Quantum Max Cut on a triangulated polyhedron with 12 vertices

On 12 qubits, hᵢⱼ = (1 − SWAPᵢⱼ)/2 projects on a singlet. Bound the top eigenvalue λ of Σ hᵢⱼ over the 30 edges 1–2, 1–3, 1–11, 1–12, 2–3, 2–4, 2–5, 2–11, 3–4, 3–6, 3–12, 4–5, 4–6, 5–6, 5–8, 5–9, 5–11, 6–7, 6–8, 6–12, 7–8, 7–10, 7–12, 8–9, 8–10, 9–10, 9–11, 10–11, 10–12, 11–12.

Bounds are rounded outwards (lower ones down, upper ones up). Percentages come from the printed bounds, and the share of λ that the matching achieves is rounded down.

Any state's score bounds λ from below. A maximum cut, {1,2,5,6,9,10,12} | {3,4,7,8,11}, misses 1–2, 1–12, 2–5, 3–4, 5–6, 5–9, 6–12, 7–8, 9–10, 10–12, and scores 20/2 as a product state. Singlets on the matching 1–3, 2–4, 5–9, 6–8, 7–10, 11–12 leave 1/4 on the other edges, and score 6 + 24/4 = 12.

From above, a star of d edges has Σh ≤ (d+1)/2, so the positive parts of 2⟨h⟩ − 1 form a fractional matching. Its dual, yᵢ + yⱼ ≥ 1 with y = 1/2 on every vertex, gives λ ≤ (30 + 6)/2 = 18.

Squares of Hermitian operators are nonnegative, and expand by h² = h and {hᵢⱼ, hᵢₖ} = (hᵢⱼ + hᵢₖ − hⱼₖ)/2. Images are under the 8 symmetries generated by (1 4)(5 11)(6 12)(8 10), (2 3)(5 6)(7 9)(11 12) and (1 7)(2 8)(3 10)(4 9)(6 11).
  (3 − (h₁,₁₁ + h₂,₁₁ + h₅,₁₁ + h₉,₁₁ + h₁₀,₁₁ + h₁₁,₁₂))² ≤ 9 − 2.5(h₁,₁₁ + h₂,₁₁ + h₅,₁₁ + h₉,₁₁ + h₁₀,₁₁ + h₁₁,₁₂) − 0.5(h₁,₂ + h₁,₁₂ + h₂,₅ + h₅,₉ + h₉,₁₀ + h₁₀,₁₂) (non-edges dropped), weight 12, 4 images
  (3 − 2(h₁,₂ + h₁,₃ + h₂,₃))² = 9 − 6(h₁,₂ + h₁,₃ + h₂,₃), weight 5, 4 images
  (3 − 2(h₁,₂ + h₁,₁₁ + h₂,₁₁))² = 9 − 6(h₁,₂ + h₁,₁₁ + h₂,₁₁), weight 4, 8 images
The weighted sum is ≥ 0, with constant 4×12×9 + 4×5×9 + 8×4×9 = 900. Dropping non-edges, each coefficient of −h should reach 60:
  8 edges like 1–2: 12×0.5 + 5×6 + 4×6 = 60
  8 edges like 1–11: 12×2.5 + 12×0.5 + 4×6 = 60
  2–3, 8–10: 2×5×6 = 60
  8 edges like 2–5: 12×0.5 + 12×2.5 + 4×6 = 60
  5–6, 5–11, 6–12, 11–12: 2×12×2.5 = 60
So λ ≤ 900/60 = 15.

Diagonalization certifies 13.4046 ≤ λ ≤ 13.4047. Measured from the lower end, the stars are 34% off and these squares 12%. At level k of a hierarchy, a semidefinite program finds the best sum of squares of degree-k polynomials in Paulis or swaps:
  Pauli level 1 (13 moments): λ ≤ 17.4853, 30% off
  swap level 1 (225 moments): λ ≤ 13.9245, 3.9% off
  Pauli level 2 (225 moments, 0.2 s): λ ≤ 13.7674, 2.7% off

Uncertified ⟨h⟩ at swap level 1 (in brackets, the top eigenstate), for one edge of each symmetry class: 0.48 (0.44) on 1–2, 0.52 (0.53) on 1–11, 0.45 (0.51) on 2–3, 0.45 (0.42) on 2–5, 0.36 (0.30) on 5–6.

Total spin 6 scores 0. For each lower total spin S, the top eigenvalue, and its bound from swap level 1 with ⟨hS²⟩ = S(S+1)⟨h⟩ imposed:
  S = 5, irrep [11,1], dimension 12 − 1 = 11: 4; bound 4.157
  S = 4, irrep [10,2], dimension 66 − 12 = 54: 7.460; bound 7.679
  S = 3, irrep [9,3], dimension 220 − 66 = 154: 9.929; bound 10.349
  S = 2, irrep [8,4], dimension 495 − 220 = 275: 11.836; bound 12.269
  S = 1, irrep [7,5], dimension 792 − 495 = 297: 12.981; bound 13.459
  S = 0, irrep [6,6], dimension 924 − 792 = 132: 13.405; bound 13.924
Only S = 0 and 1 have bounds reaching λ.

By the printed squares alone, the matching achieves 12/15 ≥ 80.0% of λ.